# Finding the square that refutes an approximate density matrix: 2 electrons in 3 orbitals of [H···H···SiH₃]⁺ with H1 1.01 Å from H2 and 1.69 Å from Si

The reacting complex [H···H···SiH₃]⁺, with H1 1.01 Å from H2 and 1.69 Å from Si, in a straight line. We keep 2 electrons in 3 localized RHF/6-31G orbitals, and freeze the other 16. Filled in the mean field: 1 = σ(H2–H1–Si). Empty: 2 = σ*(H1–H2), 3 = p(Si).

H = Σ h_pq E_pq + ½ Σ (pq|rs) (E_pq E_rs − δ_qr E_ps), where E_pq = a†_p↑ a_q↑ + a†_p↓ a_q↓. It is defined by these rounded integrals, in units of 5 millihartree, with h_pq = h_qp and (pq|rs) = (qp|rs) = (rs|pq). Any others are zero.
h11 = −291, h22 = −179, h33 = −134, h12 = −12, h13 = −18, h23 = 30
(11|11) = 113, (11|22) = 111, (11|33) = 67, (22|22) = 129, (22|33) = 57, (33|33) = 77
(12|12) = 31, (13|13) = 11, (23|23) = 4
(11|12) = 12, (11|13) = 18, (11|23) = 6, (22|12) = −8, (22|13) = 21, (22|23) = 1, (33|12) = 13, (33|13) = −3, (33|23) = 4
(12|23) = 10, (13|23) = 3

Proved bounds are rounded outwards. Means, estimates and other approximate numbers below are rounded one at a time, so a list of them can miss its exact total in the last digit, and one that shows as zero may just be small.

Several common approximations to the lowest energy E of 2 electrons aren't the energy of any state, so they can fall below E. When one does, its one- and two-electron density matrices must give a negative mean to some operator that is really nonnegative. The aim is to find a simple one, a square |A|² = A†A, since the same squares are what a rigorous lower bound would need.

## A trial state

H is small enough to diagonalize numerically, so we use the ground state and its energy to choose a short trial state, allowing up to six configurations and 20 determinants in all. For an upper bound, mix these configurations, where |0↑↓⟩ means a†_2↑ a†_3↓ acting on the vacuum, and so on:
φ1 = |200⟩
φ2 = |020⟩
φ3 = |002⟩
φ4 = |0↑↓⟩ − |0↓↑⟩
φ5 = |↑↓0⟩ − |↓↑0⟩
The determinant |200⟩ has the energy −2·291 + 113 = −469. By the Slater–Condon rules, the lower triangle of ⟨φi|H + 469|φj⟩ is
φ1: 0
φ2: 31, 240
φ3: 11, 4, 278
φ4: 0, 62, 68, 434
φ5: 0, −40, 6, 26, 282
Take ψ = 100 φ1 − 14 φ2 − 4 φ3 + 3 φ4 − 2 φ5. Then ⟨ψ|H + 469|ψ⟩ = −47926 and ⟨ψ|ψ⟩ = 10238, so E ≤ −469 − 47926/10238 ≤ −473.68.

## Three approximations

For each excited configuration φk, let v be its matrix element with φ1, d its diagonal element in the matrix above, and s = ⟨φk|φk⟩. Second-order (Epstein–Nesbet) perturbation theory gives it the amplitude −v/d and lowers the energy by v²/d. Treating the excitations as independent solves each 2 × 2 problem with φ1 exactly, which lowers the energy by √((d/2s)² + v²/s) − d/2s. The coupled electron pair approximation CEPA(0) keeps the couplings between the excitations, and solves Σ_l K_kl t_l = −v_k, with K the excited configurations' block of the matrix above. Each excitation then lowers the energy by −v t. We confine all three methods to these configurations, which we picked from the single and double excitations of φ1 in the ground state.

| configuration | v | d | s | second order | independent | CEPA(0) t | −v t |
| --- | --- | --- | --- | --- | --- | --- | --- |
| φ2 | 31 | 240 | 1 | 4.00 | 3.94 | −0.1393 | 4.32 |
| φ3 | 11 | 278 | 1 | 0.44 | 0.43 | −0.044 | 0.48 |
| φ4 | 0 | 434 | 2 | 0.00 | 0.00 | 0.028 | 0.00 |
| φ5 | 0 | 282 | 2 | 0.00 | 0.00 | −0.021 | 0.00 |

The energies are about −473.44 from second-order perturbation theory, −473.37 from independent excitations and −473.80 from CEPA(0). Diagonalizing gives E ≈ −473.71 (computed, not proved), so one of them is too low. Consider CEPA(0).

## Its density matrices

The linear equations make ⟨u|H − E₁|u⟩ stationary, for u = φ1 + Σ t φ and E₁ the energy of φ1, and its value is then Σ v t. So the method's energy is Σ w ⟨u|H|u⟩ for these unnormalized vectors u and weights w, with the amplitudes rounded:
u1 = φ1 − 0.139 φ2 − 0.044 φ3 + 0.028 φ4 − 0.021 φ5, with w = 1
u2 = φ1, with w = −0.023707
The last weight makes Σ w ⟨u|u⟩ = 1. With these rounded amplitudes, taking the means of all one- and two-electron operators by the same rule gives the energy −473.80 and the occupations (1.953, 0.041, 0.005), after rounding. Only φ1 has a negative weight. So a square can be negative only if it is smaller on u1 than on φ1, for their lengths.

## The search

Let P_pp = a_p↓ a_p↑ and P_pq = a_q↓ a_p↑ + a_p↓ a_q↑ remove singlet pairs, let R_pq = (√2 a_q↑ a_p↑, a_q↓ a_p↑ + a_q↑ a_p↓, √2 a_q↓ a_p↓) remove a triplet pair, and let S_pq = ½ a_p† σ a_q, with σ the Pauli matrices. Write P12 for P_pq with p = 1 and q = 2, and so on, and sum a vector's square over its components. Squares of the P and R make up the D condition, those of their adjoints the Q condition, and those of the E and S the G condition. In each of the six types P, R, P†, R†, E and S, start from an operator A that annihilates φ1, and an operator B that takes φ1, or another configuration, to the same place as A takes an excited configuration. The mean of |A + cB|² is least at c = −⟨A†B⟩/⟨B†B⟩, where it is ⟨A†A⟩ − ⟨A†B⟩²/⟨B†B⟩. To find such pairs, compute these means for every A that annihilates φ1 and every B of its type that doesn't, apart from the E_pp and S_pp.

Of the 20 pairs with |⟨A†B⟩| > 0.02 and ⟨B†B⟩ > 0.1, the table has the eight with the largest ⟨A†B⟩²/⟨B†B⟩, taking at most two of each type.

| A | B | ⟨A†A⟩ | ⟨A†B⟩ | ⟨B†B⟩ | least mean |
| --- | --- | --- | --- | --- | --- |
| P22 | P11 | 0.0193 | −0.1390 | 0.9763 | −0.0005 |
| P23 | P11 | 0.0031 | 0.0560 | 0.9763 | −0.0001 |
| P11† | P22† | 0.02283 | −0.13900 | 0.97823 | 0.0031 |
| R13† | R23† | 0.1233 | 0.1085 | 5.8604 | 0.1213 |
| E12 | E21 | 0.04197 | −0.27800 | 1.95435 | 0.0024 |
| E13 | E31 | 0.00544 | −0.08800 | 1.95347 | 0.0015 |
| S12 | S21 | 0.0302 | 0.2085 | 1.4644 | 0.0005 |
| S13 | S31 | 0.0041 | 0.0660 | 1.4651 | 0.0011 |

An operator can take part in several excitations, and then it needs a partner for each. So in each type, take up to ten operators from the leading pairs, and try every set of two to four of them that has an A and a B and is connected by means above 0.02 in size. The best set is the one whose matrix of means ⟨X†Y⟩ has the lowest eigenvalue, after a penalty for each extra operator. Of the 60 sets tried, here is the best in each type, unless it has only two operators, with the lower triangle of its matrix of means.

For adding a singlet pair:
P11†: 0.0228
P22†: −0.1390, 0.9782
P33†: −0.0440, 0.0061, 0.9965
P23†: 0.0560, 0.0025, 0.0078, 1.9566
Before rounding, its lowest eigenvalue is about −0.0004.

For moving an electron:
E12: 0.0420
E13: −0.0102, 0.0054
E21: −0.2780, 0.0560, 1.9544
E31: 0.0560, −0.0880, 0.0000, 1.9535
Before rounding, its lowest eigenvalue is about −0.0002.

For moving an electron with a spin matrix:
S12: 0.0302
S21: 0.2085, 1.4644
S31: −0.0420, 0.0000, 1.4651
Before rounding, its lowest eigenvalue is about −0.0007.

## A negative square

Among the best sets of each type, the most negative eigenvalue is about −0.0007, and comes from moving an electron with a spin matrix. Rounding its eigenvector gives the square
|S12 − 0.14 S21 + 0.03 S31|²
Its matrix elements ⟨u|·|u⟩ in u1 and u2 are about 0.00001 and 0.03075. With their weights these add up to about −0.00072, and exact arithmetic confirms that the sum is negative. In ψ, which is a real state, the same square has the mean 0.00000.

## Result

So it is proved that no state, pure or mixed, has these density matrices: they break the G condition. The lowest eigenvalues of the whole D, Q and G matrices, in these operators, are about −0.0006, −0.0004 and −0.0011. Imposing all three conditions and minimizing gives a lower bound of about −473.71 (computed, not proved), which rules out the approximate energy too, by 0.09.

# The same method for 2 electrons in 3 orbitals of [H···H···SiH₃]⁺ with H1 1.48 Å from H2 and 1.50 Å from Si

The reacting complex [H···H···SiH₃]⁺, with H1 1.48 Å from H2 and 1.50 Å from Si, in a straight line. We keep 2 electrons in 3 localized RHF/6-31G orbitals, and freeze the other 16. Filled in the mean field: 1 = σ(H2–H1–Si). Empty: 2 = σ*(H1–H2), 3 = σ*(H1–Si).

H = Σ h_pq E_pq + ½ Σ (pq|rs) (E_pq E_rs − δ_qr E_ps), where E_pq = a†_p↑ a_q↑ + a†_p↓ a_q↓. It is defined by these rounded integrals, in units of 5 millihartree, with h_pq = h_qp and (pq|rs) = (qp|rs) = (rs|pq). Any others are zero.
h11 = −272, h22 = −195, h33 = −119, h12 = −16, h13 = −17, h23 = 17
(11|11) = 104, (11|22) = 87, (11|33) = 76, (22|22) = 120, (22|33) = 54, (33|33) = 79
(12|12) = 25, (13|13) = 14, (23|23) = 5
(11|12) = 16, (11|13) = 17, (11|23) = 11, (22|12) = −16, (22|13) = 17, (22|23) = 2, (33|12) = 17, (33|13) = 2, (33|23) = 6
(12|13) = 3, (12|23) = 8, (13|23) = 6

Several common approximations to the lowest energy E of 2 electrons aren't the energy of any state, so they can fall below E.

## A trial state

H is small enough to diagonalize numerically, so we use the ground state and its energy to choose a short trial state, allowing up to six configurations and 20 determinants in all. For an upper bound, mix these configurations, where |↑↓0⟩ means a†_1↑ a†_2↓ acting on the vacuum, and so on:
φ1 = |200⟩
φ2 = |020⟩
φ3 = |002⟩
φ4 = |↑↓0⟩ − |↓↑0⟩
φ5 = |↑0↓⟩ − |↓0↑⟩
The determinant |200⟩ has the energy −2·272 + 104 = −440. By the Slater–Condon rules, the lower triangle of ⟨φi|H + 440|φj⟩ is
φ1: 0
φ2: 25, 170
φ3: 14, 5, 281
φ4: 0, −64, 12, 170
φ5: 0, 16, −30, 62, 278
Take ψ = 50 φ1 − 8 φ2 − 2 φ3 − 3 φ4 + φ5. Then ⟨ψ|H + 440|ψ⟩ = −12264 and ⟨ψ|ψ⟩ = 2588, so E ≤ −440 − 12264/2588 ≤ −444.73.

## Three approximations

| configuration | v | d | s | second order | independent | CEPA(0) t | −v t |
| --- | --- | --- | --- | --- | --- | --- | --- |
| φ2 | 25 | 170 | 1 | 3.676 | 3.600 | −0.174379 | 4.359 |
| φ3 | 14 | 281 | 1 | 0.698 | 0.696 | −0.0414 | 0.580 |
| φ4 | 0 | 170 | 2 | 0.000 | 0.000 | −0.070 | 0.000 |
| φ5 | 0 | 278 | 2 | 0.000 | 0.000 | 0.021 | 0.000 |

The energies are about −444.37 from second-order perturbation theory, −444.30 from independent excitations and −444.94 from CEPA(0). Diagonalizing gives E ≈ −444.77 (computed, not proved), so one of them is too low. Consider CEPA(0).

## Its density matrices

The linear equations make ⟨u|H − E₁|u⟩ stationary, for u = φ1 + Σ t φ and E₁ the energy of φ1, and its value is then Σ v t. So the method's energy is Σ w ⟨u|H|u⟩ for these unnormalized vectors u and weights w, with the amplitudes rounded:
u1 = φ1 − 0.174 φ2 − 0.041 φ3 − 0.07 φ4 + 0.021 φ5, with w = 1
u2 = φ1, with w = −0.042639
With these rounded amplitudes, taking the means of all one- and two-electron operators by the same rule gives the energy −444.94 and the occupations (1.925, 0.070, 0.004), after rounding. Only φ1 has a negative weight. So a square can be negative only if it is smaller on u1 than on φ1, for their lengths.

## The search

Of the 20 pairs with |⟨A†B⟩| > 0.02 and ⟨B†B⟩ > 0.1, the table has the eight with the largest ⟨A†B⟩²/⟨B†B⟩, taking at most two of each type.

| A | B | ⟨A†A⟩ | ⟨A†B⟩ | ⟨B†B⟩ | least mean |
| --- | --- | --- | --- | --- | --- |
| P12 | P11 | 0.0196 | −0.1400 | 0.9574 | −0.0009 |
| P22 | P11 | 0.0303 | −0.1740 | 0.9574 | −0.0013 |
| P11† | P22† | 0.03196 | −0.17400 | 0.95992 | 0.0004 |
| P12† | P22† | 0.0238 | 0.1400 | 0.9599 | 0.0034 |
| R13† | R23† | 0.21106 | 0.34692 | 5.77621 | 0.1902 |
| E12 | E21 | 0.0802 | −0.3480 | 1.9352 | 0.0176 |
| E32 | E31 | 0.07035 | −0.11564 | 1.92629 | 0.0634 |
| S12 | S21 | 0.0454 | 0.2610 | 1.4367 | −0.0020 |

Of the 52 sets tried, here is the best in each type, unless it has only two operators, with the lower triangle of its matrix of means.

For removing a singlet pair:
P22: 0.0303
P12: 0.0244, 0.0196
P11: −0.1740, −0.1400, 0.9574
Before rounding, its lowest eigenvalue is about −0.0021.

For adding a singlet pair:
P11†: 0.0320
P12†: −0.0244, 0.0238
P22†: −0.1740, 0.1400, 0.9599
P33†: −0.0410, 0.0057, 0.0071, 0.9974
Before rounding, its lowest eigenvalue is about −0.0014.

## A negative square

Among the best sets of each type, the most negative eigenvalue is about −0.0021, and comes from removing a singlet pair. Rounding its eigenvector gives the square
|P22 + 0.8 P12 + 0.3 P11|²
Its matrix elements ⟨u|·|u⟩ in u1 and u2 are about 0.00020 and 0.09000. With their weights these add up to about −0.00364, and exact arithmetic confirms that the sum is negative. In ψ, which is a real state, the same square has the mean 0.00187.

## Result

So it is proved that no state, pure or mixed, has these density matrices: they break the D condition. The lowest eigenvalues of the whole D, Q and G matrices, in these operators, are about −0.0022, −0.0015 and −0.0035. Imposing all three conditions and minimizing gives a lower bound of about −444.77 (computed, not proved), which rules out the approximate energy too, by 0.17.

# The same method for 2 electrons in 3 orbitals of [H···H···SiH₃]⁺ with H1 2.07 Å from H2 and 1.47 Å from Si

The reacting complex [H···H···SiH₃]⁺, with H1 2.07 Å from H2 and 1.47 Å from Si, in a straight line. We keep 2 electrons in 3 localized RHF/6-31G orbitals, and freeze the other 16. Filled in the mean field: 1 = σ(H1–Si). Empty: 2 = s(H2), 3 = σ*(H1–Si).

H = Σ h_pq E_pq + ½ Σ (pq|rs) (E_pq E_rs − δ_qr E_ps), where E_pq = a†_p↑ a_q↑ + a†_p↓ a_q↓. It is defined by these rounded integrals, in units of 5 millihartree, with h_pq = h_qp and (pq|rs) = (qp|rs) = (rs|pq). Any others are zero.
h11 = −257, h22 = −186, h33 = −115, h12 = 18, h13 = −17, h23 = −3
(11|11) = 102, (11|22) = 64, (11|33) = 83, (22|22) = 119, (22|33) = 45, (33|33) = 83
(12|12) = 17, (13|13) = 18, (23|23) = 4
(11|12) = −18, (11|13) = 17, (11|23) = −10, (22|12) = 21, (22|13) = 11, (22|23) = −2, (33|12) = −18, (33|13) = 7, (33|23) = −6
(12|13) = −4, (12|23) = 5, (13|23) = −7

Several common approximations to the lowest energy E of 2 electrons aren't the energy of any state, so they can fall below E.

## A trial state

H is small enough to diagonalize numerically, so we use the ground state and its energy to choose a short trial state, allowing up to six configurations and 20 determinants in all. For an upper bound, mix these configurations, where |↑↓0⟩ means a†_1↑ a†_2↓ acting on the vacuum, and so on:
φ1 = |200⟩
φ2 = |020⟩
φ3 = |002⟩
φ4 = |↑↓0⟩ − |↓↑0⟩
φ5 = |0↑↓⟩ − |0↓↑⟩
The determinant |200⟩ has the energy −2·257 + 102 = −412. By the Slater–Condon rules, the lower triangle of ⟨φi|H + 412|φj⟩ is
φ1: 0
φ2: 17, 159
φ3: 18, 4, 265
φ4: 0, 78, −14, 100
φ5: −8, −10, −18, −2, 320
Take ψ = 50 φ1 − 8 φ2 − 3 φ3 + 5 φ4 + φ5. Then ⟨ψ|H + 412|ψ⟩ = −9799 and ⟨ψ|ψ⟩ = 2625, so E ≤ −412 − 9799/2625 ≤ −415.73.

## Three approximations

| configuration | v | d | s | second order | independent | CEPA(0) t | −v t |
| --- | --- | --- | --- | --- | --- | --- | --- |
| φ2 | 17 | 159 | 1 | 1.818 | 1.797 | −0.1629 | 2.769 |
| φ3 | 18 | 265 | 1 | 1.223 | 1.217 | −0.058 | 1.044 |
| φ4 | 0 | 100 | 2 | 0.000 | 0.000 | 0.119 | 0.000 |
| φ5 | −8 | 320 | 2 | 0.200 | 0.200 | 0.0174 | 0.139 |

The energies are about −415.24 from second-order perturbation theory, −415.21 from independent excitations and −415.95 from CEPA(0). Diagonalizing gives E ≈ −415.81 (computed, not proved), so one of them is too low. Consider CEPA(0).

## Its density matrices

The linear equations make ⟨u|H − E₁|u⟩ stationary, for u = φ1 + Σ t φ and E₁ the energy of φ1, and its value is then Σ v t. So the method's energy is Σ w ⟨u|H|u⟩ for these unnormalized vectors u and weights w, with the amplitudes rounded:
u1 = φ1 − 0.163 φ2 − 0.058 φ3 + 0.119 φ4 + 0.017 φ5, with w = 1
u2 = φ1, with w = −0.058833
With these rounded amplitudes, taking the means of all one- and two-electron operators by the same rule gives the energy −415.95 and the occupations (1.911, 0.082, 0.007), after rounding. Only φ1 has a negative weight. So a square can be negative only if it is smaller on u1 than on φ1, for their lengths.

## The search

Of the 20 pairs with |⟨A†B⟩| > 0.02 and ⟨B†B⟩ > 0.1, the table has the eight with the largest ⟨A†B⟩²/⟨B†B⟩, taking at most two of each type.

| A | B | ⟨A†A⟩ | ⟨A†B⟩ | ⟨B†B⟩ | least mean |
| --- | --- | --- | --- | --- | --- |
| P12 | P11 | 0.05664 | 0.23800 | 0.94117 | −0.0035 |
| P22 | P11 | 0.02657 | −0.16300 | 0.94117 | −0.0017 |
| P11† | P22† | 0.0305 | −0.1630 | 0.9445 | 0.0024 |
| P12† | P22† | 0.06395 | −0.23800 | 0.94453 | 0.0040 |
| R13† | R23† | 0.2461 | −0.5976 | 5.7320 | 0.1838 |
| E12 | E21 | 0.11036 | −0.32600 | 1.93898 | 0.0555 |
| E32 | E31 | 0.0826 | 0.1992 | 1.9107 | 0.0618 |
| S12 | S21 | 0.04029 | 0.24450 | 1.41175 | −0.0021 |

Of the 64 sets tried, here is the best in each type, unless it has only two operators, with the lower triangle of its matrix of means.

For removing a singlet pair:
P22: 0.0266
P12: −0.0388, 0.0566
P11: −0.1630, 0.2380, 0.9412
Before rounding, its lowest eigenvalue is about −0.0048.

For adding a singlet pair:
P11†: 0.0305
P12†: 0.0388, 0.0639
P22†: −0.1630, −0.2380, 0.9445
P33†: −0.0580, −0.0138, 0.0095, 0.9961
Before rounding, its lowest eigenvalue is about −0.0021.

For moving an electron:
E13: 0.0073
E21: 0.0340, 1.9390
E31: −0.1160, 0.0000, 1.9107
Before rounding, its lowest eigenvalue is about −0.0003.

## A negative square

Among the best sets of each type, the most negative eigenvalue is about −0.0048, and comes from removing a singlet pair. Rounding its eigenvector gives the square
|−0.68 P22 + P12 − 0.37 P11|²
Its matrix elements ⟨u|·|u⟩ in u1 and u2 are about 0.000448 and 0.136900. With their weights these add up to about −0.00761, and exact arithmetic confirms that the sum is negative. In ψ, which is a real state, the same square has the mean 0.00357.

## Result

So it is proved that no state, pure or mixed, has these density matrices: they break the D condition. The lowest eigenvalues of the whole D, Q and G matrices, in these operators, are about −0.0050, −0.0027 and −0.0066. Imposing all three conditions and minimizing gives a lower bound of about −415.81 (computed, not proved), which rules out the approximate energy too, by 0.14.

# The same method for 6 electrons in 4 orbitals of dinitrogen tetroxide with its O1–N2–N4–O5 dihedral at 150°

Dinitrogen tetroxide (N₂O₄, SMILES O=[N+]([O-])[N+](=O)[O-], with its heavy atoms numbered from the left), turned about its N2–N4 bond so that the dihedral O1–N2–N4–O5 is 150° (from 180°). Bond lengths in Å: O1–N2, N2–O3 1.18. We keep 6 electrons in 4 delocalized RHF/6-31G orbitals, named by their main parts, and freeze the other 40. Filled in the mean field: 1 = s(O1), 2 = π(O1–N2) + π(N2–O3), 3 = π(O1–N2) − π(N2–O3). Empty: 4 = π*(O1–N2–O3).

H = Σ h_pq E_pq + ½ Σ (pq|rs) (E_pq E_rs − δ_qr E_ps), where E_pq = a†_p↑ a_q↑ + a†_p↓ a_q↓. It is defined by these rounded integrals, in units of 10 millihartree, with h_pq = h_qp and (pq|rs) = (qp|rs) = (rs|pq). Any others are zero.
h11 = −357, h22 = −286, h33 = −267, h44 = −246, h23 = −33, h24 = −4, h34 = −35
(11|11) = 87, (11|22) = 40, (11|33) = 48, (11|44) = 44, (22|22) = 51, (22|33) = 44, (22|44) = 52, (33|33) = 50, (33|44) = 47, (44|44) = 55
(12|12) = 3, (13|13) = 7, (14|14) = 4, (23|23) = 14, (24|24) = 14, (34|34) = 16
(11|23) = 18, (11|24) = 8, (11|34) = 20, (22|24) = −7, (33|24) = 7, (44|24) = −6
(12|13) = 4, (12|14) = 3, (13|14) = 5, (23|34) = 14

Several common approximations to the lowest energy E of 6 electrons aren't the energy of any state, so they can fall below E.

## A trial state

H is small enough to diagonalize numerically, so we use the ground state and its energy to choose a short trial state, allowing up to six configurations and 20 determinants in all. For an upper bound, mix these configurations, where |2↑2↓⟩ means a†_1↑ a†_1↓ a†_2↑ a†_3↑ a†_3↓ a†_4↓ acting on the vacuum, and so on:
φ1 = |2220⟩
φ2 = |2202⟩
φ3 = |2022⟩
φ4 = |2↑2↓⟩ − |2↓2↑⟩
The determinant |2220⟩ has the energy −2·357 − 2·286 − 2·267 + 87 + 51 + 50 + 4·40 + 4·48 + 4·44 − 2·3 − 2·7 − 2·14 = −1152. By the Slater–Condon rules, the lower triangle of ⟨φi|H + 1152|φj⟩ is
φ1: 0
φ2: 16, 69
φ3: 14, 14, 106
φ4: 4, −28, 6, 132
Take ψ = 50 φ1 − 11 φ2 − 5 φ3 − 3 φ4. Then ⟨ψ|H + 1152|ψ⟩ = −13741 and ⟨ψ|ψ⟩ = 2664, so E ≤ −1152 − 13741/2664 ≤ −1157.15.

## Three approximations

| configuration | v | d | s | second order | independent | CEPA(0) t | −v t |
| --- | --- | --- | --- | --- | --- | --- | --- |
| φ2 | 16 | 69 | 1 | 3.710 | 3.530 | −0.24406 | 3.905 |
| φ3 | 14 | 106 | 1 | 1.849 | 1.818 | −0.0954 | 1.336 |
| φ4 | 4 | 132 | 2 | 0.121 | 0.121 | −0.0777 | 0.311 |

The energies are about −1157.68 from second-order perturbation theory, −1157.47 from independent excitations and −1157.55 from CEPA(0). Diagonalizing gives E ≈ −1157.20 (computed, not proved), so all three are too low. Consider second-order perturbation theory.

## Its density matrices

For u = φ1 + t φk, and E₁ the energy of φ1, ⟨u|H − E₁|u⟩ is 2tv + t²d, which is −v²/d at t = −v/d. So the method's energy is Σ w ⟨u|H|u⟩ for these unnormalized vectors u and weights w, with the amplitudes rounded:
u1 = φ1 − 0.232 φ2, with w = 1
u2 = φ1 − 0.132 φ3, with w = 1
u3 = φ1 − 0.03 φ4, with w = 1
u4 = φ1, with w = −2.073048
With these rounded amplitudes, taking the means of all one- and two-electron operators by the same rule gives the energy −1157.68 and the occupations (2.000, 1.963, 1.892, 0.144), after rounding. Only φ1 has a negative weight. So a square can be negative only if it is smaller on the other vectors, taken together, than on φ1, for their lengths.

## The search

Of the 18 pairs with |⟨A†B⟩| > 0.02 and ⟨B†B⟩ > 0.1, the table has the eight with the largest ⟨A†B⟩²/⟨B†B⟩, taking at most two of each type.

| A | B | ⟨A†A⟩ | ⟨A†B⟩ | ⟨B†B⟩ | least mean |
| --- | --- | --- | --- | --- | --- |
| P44 | P22 | 0.07125 | −0.13200 | 0.98078 | 0.0535 |
| P44 | P33 | 0.07125 | −0.23200 | 0.94618 | 0.0144 |
| P22† | P44† | 0.0174 | −0.1320 | 0.9270 | −0.0014 |
| P33† | P44† | 0.05382 | −0.23200 | 0.92695 | −0.0042 |
| E24 | E42 | 0.0384 | −0.2640 | 1.8575 | 0.0009 |
| E34 | E43 | 0.1076 | −0.4640 | 1.8557 | −0.0084 |
| S24 | S42 | 0.0261 | 0.1980 | 1.3904 | −0.0021 |
| S34 | S43 | 0.0807 | 0.3480 | 1.3918 | −0.0063 |

Of the 27 sets tried, here is the best in each type, unless it has only two operators, with the lower triangle of its matrix of means.

For removing a singlet pair:
P44: 0.0712
P22: −0.1320, 0.9808
P33: −0.2320, 0.0000, 0.9462
Before rounding, its lowest eigenvalue is about −0.0032.

For adding a singlet pair:
P22†: 0.0174
P33†: 0.0000, 0.0538
P44†: −0.1320, −0.2320, 0.9270
Before rounding, its lowest eigenvalue is about −0.0334.

For moving an electron:
E23: 0.0366
E34: 0.0000, 0.1076
E43: 0.0600, −0.4640, 1.8557
Before rounding, its lowest eigenvalue is about −0.0123.

For moving an electron with a spin matrix:
S23: 0.0275
S34: 0.0000, 0.0807
S43: 0.0450, 0.3480, 1.3918
Before rounding, its lowest eigenvalue is about −0.0092.

## A negative square

Among the best sets of each type, the most negative eigenvalue is about −0.0334, and comes from adding a singlet pair. Rounding its eigenvector gives the square
|0.98 P22† + P33† + 0.38 P44†|²
Its matrix elements ⟨u|·|u⟩ in u1, u2, u3 and u4 are about 0.021904, 0.062820, 0.144400 and 0.144400. With their weights these add up to about −0.07022, and exact arithmetic confirms that the sum is negative. In ψ, which is a real state, the same square has the mean 0.00361.

## Result

So it is proved that no state, pure or mixed, has these density matrices: they break the Q condition. The lowest eigenvalues of the whole D, Q and G matrices, in these operators, are about −0.0037, −0.0395 and −0.0123. Imposing all three conditions and minimizing gives a lower bound of about −1157.20 (computed, not proved), which rules out the approximate energy too, by 0.48.